Relaxation rate of a facilitated spin chain

In equilibrium the sites of an infinite chain independently hold 0 or 1, with probabilities 1/2 and 1/2. Site i is redrawn at rate 1 if at least one of the sets {i + 1} and {i + 2} holds only 1's, and is frozen otherwise. Bound the generator's gap Δ.

All bounds are rounded outwards (lower ones down, upper ones up). The percentage width comes from the printed bounds.

Minus the generator is H = Σhᵢ, where hᵢ = g(1 − average over site i), and the rate g depends on the context, which is written with a dot for that site. A site with 11 on its right is always mobile, so that string can spread to free any site, and only constants are invariant.

On 2 free sites (in parentheses) between fixed ones, the nonzero blocks of H are
(00,01,10,11)01: [[1,−1,0,0], [−1,2,0,−1], [0,0,1,−1], [0,−1,−1,2]]/2, characteristic polynomial x(x − 1)(2x² − 4x + 1), eigenvalues 0, (2 − √2)/2, 1, (2 + √2)/2
(00,01,10,11)10 (and 1 more with this spectrum): [[2,−1,−1,0], [−1,2,0,−1], [−1,0,2,−1], [0,−1,−1,2]]/2, eigenvalues 0, 1 (×2), 2
(01,11)00: [[1,−1], [−1,1]]/2, eigenvalues 0, 1

On 3 free sites, the nonzero blocks of H are
(000,001,010,011,100,101,110,111)01: [[1,−1,0,0,0,0,0,0], [−1,3,0,−1,0,−1,0,0], [0,0,2,−1,0,0,−1,0], [0,−1,−1,3,0,0,0,−1], [0,0,0,0,1,−1,0,0], [0,−1,0,0,−1,3,0,−1], [0,0,−1,0,0,0,2,−1], [0,0,0,−1,0,−1,−1,3]]/2, characteristic polynomial x(x − 1)(2x² − 4x + 1)(8x⁴ − 48x³ + 96x² − 72x + 15), eigenvalues 0, (2 − √2)/2, 0.333, 1, 1.13, …
(000,001,010,011,100,101,110,111)10 (and 1 more with this spectrum): [[2,−1,−1,0,0,0,0,0], [−1,3,0,−1,0,−1,0,0], [−1,0,3,−1,0,0,−1,0], [0,−1,−1,3,0,0,0,−1], [0,0,0,0,2,−1,−1,0], [0,−1,0,0,−1,3,0,−1], [0,0,−1,0,−1,0,3,−1], [0,0,0,−1,0,−1,−1,3]]/2, characteristic polynomial x(x − 1)²(x − 2)²(2x³ − 10x² + 14x − 5), eigenvalues 0, 0.548, 1 (×2), 1.60, 2 (×2), …
(001,011,101,111)00: [[2,−1,−1,0], [−1,2,0,−1], [−1,0,2,−1], [0,−1,−1,2]]/2, eigenvalues 0, 1 (×2), 2
(010,110)00: [[1,−1], [−1,1]]/2, eigenvalues 0, 1

A short certificate, checked exactly, is M = 0.05{h₁,h₂} + 0.65{h₂,h₃} + 0.35{h₃,h₄} − 0.05{h₄,h₅} + 0.41{h₁,h₃} + 0.24{h₂,h₄} + 0.35{h₃,h₅} + 0.4{h₁,h₄} + 0.6{h₂,h₅} + {h₁,h₅} + ΣᵢΣ_P aᵢ(P) Pᵢ ≥ 0, where h = ΣP, with one projector P for each context:
context | a₁, a₂, a₃, a₄, a₅ | 1 − Σa
·01 | 0.29, 0.03, 0.27, 0.25, 0.11 | 0.05
·10 | 0.05, 0.32, 0.3, 0.16, 0.12 | 0.05
·11 | −0.1, 0.35, 0.5, 0.1, 0.1 | 0.05
The anticommutators have total weight 1 at each distance up to 4, as in H², and farther terms commute and have products ≥ 0. So the translates of M add up to at most H² − 0.05H, and Δ ≥ 0.05.

Upper bounds. A test function Σₓe^(ikx)uₓ gives Δ ≤ f/S, its Dirichlet form over its variance, per site. Below, [w] is 1 where the string w occurs and 0 elsewhere. For u = [000000] at k = 0, f sums probability × rate × |change|² over one direction of each move that contributes: 00000(1→0)01 1/256 × 1/2 × 4; 00000(1→0)1 1/128 × 1/2 × 1; 10000(1→0)01 1/256 × 1/2 × 1. S is the Fourier sum of the covariances at all distances. The best few distinct bounds from each length of string, with k the best multiple of π/2 or π/3 for each u:
u | mean | covariance at distance 0, 1, … | k | S | f | Δ ≤
[0] | 1/2 | 1/4 | 0 | 1/4 | 3/16 | 3/4
[00] | 1/4 | 3/16, 1/16 | 0 | 5/16 | 7/32 | 7/10
[01] | 1/4 | 3/16, −1/16 | π | 5/16 | 11/32 | 11/10
[000] | 1/8 | 7/64, 3/64, 1/64 | 0 | 15/64 | 7/64 | 7/15
[100] | 1/8 | 7/64, −1/64, −1/64 | π/2 | 9/64 | 5/64 | 5/9
[0000] | 1/16 | 15/256, 7/256, 3/256, 1/256 | 0 | 37/256 | 7/128 | 14/37
[00000] | 1/32 | 31/1024, 15/1024, 7/1024, 3/1024, … | 0 | 83/1024 | 7/256 | 28/83
[000000] | 1/64 | 63/4096, 31/4096, 15/4096, 7/4096, … | 0 | 177/4096 | 7/512 | 56/177
Optimizing u on 2, 3, 7, 9 sites (2, 4, 64, 256 parameters, 0.5 s) gives Δ ≤ 0.675, 0.437, 0.249, 0.220.

Lower bounds. Let εₘ be the least nonzero level of m consecutive terms with the worst fixed boundary. Terms more than 2 apart commute, so their products are ≥ 0, and ‖h‖ ≤ 1. Squaring the block and adding its translates, as Knabe did, then gives Δ ≥ (mεₘ − 2²)/(m − 2), which no length below makes positive. More flexibly, a semidefinite program makes Σᵢⱼhᵢhⱼ/(m − |i − j|) − γΣhᵢ/m + Y⊗1 − 1⊗Y ≥ 0 on the block, where Y acts on the excited states of m − 1 terms, within each class of strings that they connect. Over all translates Y cancels and only distant products are missing, so H² ≥ γH and Δ ≥ γ.
m | largest matrix | εₘ ≥ | that boundary | unknowns in Y | γ | seconds
3 | 8 | 0.2928 | …01 | 19 | fails (≈ −0.17) | 0.02
4 | 16 | 0.2449 | …01 | 91 | 0.00952 | 0.06
5 | 32 | 0.2329 | …01 | 395 | 0.119 | 0.2
6 | 64 | 0.2145 | …01 | 1643 | 0.135 | 2
7 | 128 | 0.2049 | …01 | 6699 | 0.143 | 48
8 | 256 | 0.1967 | …01 | – | not run | 0.1

What mattered at m = 6. Each version of that inequality is limited by a worst block state (uncertified), whose products at distance 0, 1, … add up to about the best γ, in units of its energy. With Y = 0 it has 9, 9, 16, 24, 13, 29% of its energy on successive terms, whereas Y forces equal shares.
version | % of its energy in the leading contexts | products by distance | γ
Y = 0 | ·01: 73, ·10: 21, ·11: 6 | 1.000, −0.225, −0.931, 0.048, 0.029, 0.003 | none
no products beyond distance 2 | ·01: 67, ·10: 19, ·11: 14 | 1.000, −0.109, −0.926 | none
full | ·01: 68, ·10: 18, ·11: 14 | 1.000, −0.092, −0.854, 0.040, 0.036, 0.004 | 0.135

So 0.143 ≤ Δ ≤ 0.220, a width of 35% of the upper bound.